Two proposed lower bounds for three attracting masses, 1, 3 and 9

In the 3D continuum (ħ = 1), three particles with masses 1, 3 and 9 have
H = p₁²/2 + p₂²/6 + p₃²/18 − 2/r₁₂ − 5/r₁₃ − 2/r₂₃.
E is the bottom of the spectrum at zero total momentum.
Test these claims.
(a) The local energy of exp(−3r₁₂/4 − 9r₁₃/4 − 9r₂₃/4) is at least its value for a large triangle, where the 1/r terms vanish and no cosine exceeds 1: E ≥ (−3/2 − 45/4 − 9/2 − 27/4 − 9/4 − 9/4)/4.
(b) Replace each −g/r by its tangent in r², −3g/(2d) + gr²/(2d³), with g/d³ = 3mᵢmⱼ. All six modes then have frequency √39, so E ≥ 3√39 − 1.5·(36^(1/3) + 675^(1/3) + 324^(1/3)).

Final and intermediate bounds are rounded outwards (lower ones down, upper ones up) unless marked otherwise, with their coefficients rounded in the safe direction. The gap comes from the printed bounds.

1. A trial state. Any state's mean energy bounds E from above. Put r₁₂ = x + y, r₁₃ = x + z, r₂₃ = y + z, with volume r₁₂r₁₃r₂₃ dx dy dz. For the weight exp(−αx − βy − γz), let Π = αβγ. In units of 1/Π³, the overlap (the integral of 1) is 2(α + β + γ)(αβ + αγ + βγ) − 4Π, and the integral of 1/r₁₂ is 2α²β² + (α + β + γ)Π. By parts, ψ = e^(−F) has ⟨p²⟩ = ⟨∇²F⟩/2. Take ψ = exp(−r₁₂ − 3r₁₃ − 7r₂₃/2).
ψ² has (α, β, γ) = (8, 9, 13), Π = 936 and overlap 2·30·293 − 4·936 = 13836. 1/r₁₂ gives 2·72² + 28080 = 38448, 1/r₁₃ gives 2·104² + 28080 = 49712 and 1/r₂₃ gives 2·117² + 28080 = 55458.
Then p₁² gives 38448 + 3·49712 = 187584, p₂² gives 38448 + (7/2)·55458 = 232551 and p₃² gives 3·49712 + (7/2)·55458 = 343239. The kinetic energy is (1/2)·187584 + (1/6)·232551 + (1/18)·343239 = 454858/3 and the net attraction is 2·38448 + 5·49712 + 2·55458 = 436372.
Multiplying the exponents by λ gives ⟨H⟩ ≤ 10.959λ² − 31.538λ. At λ ≈ 1.439, E ≤ −31.538²/(4·10.959) ≤ −22.69.

2. A bound that holds. Each of these momenta is conjugate to its pair's separation, and is squared using p₁ + p₂ + p₃ = 0:
k₁₂ = 0.6p₁ − 0.4p₂, k₁₂² = 0.6p₁² + 0.4p₂² − 0.24p₃²
k₁₃ = 5p₁/6 − p₃/6, k₁₃² = 5p₁²/6 − 5p₂²/36 + p₃²/6
k₂₃ = 0.8p₂ − p₃/5, k₂₃² = −0.16p₁² + 0.8p₂² + p₃²/5
The kinetic energy is at least 0.234k₁₂² + 0.464k₁₃² + 0.171k₂₃², term by term:
p₁²: 0.6·0.234 + (5/6)·0.464 − 0.16·0.171 ≤ 1/2
p₂²: 0.4·0.234 − (5/36)·0.464 + 0.8·0.171 ≤ 1/6
p₃²: −0.24·0.234 + (1/6)·0.464 + 0.2·0.171 ≤ 1/18
As ak² − g/r ≥ −g²/(4a), E ≥ −(4/0.234 + 25/0.464 + 4/0.171)/4 ≥ −23.60.

3. The claims.
(a) comes to −7.13 (rounded down), and is false: the trial state lies at least 15.56 below it. Those exponents are half the cusp values, so −1/r₁₂ − 5/(2r₁₃) − 1/r₂₃ is left over and the local energy has no lower bound.
(b) comes to −9.68 (rounded down), and is false: the trial state lies at least 13.01 below it. −1/r is concave in r², so its tangents lie above it, and the number is an upper bound.

Result: −23.60 ≤ E ≤ −22.69. The gap is 4.0% of the trial state's total binding, 22.69.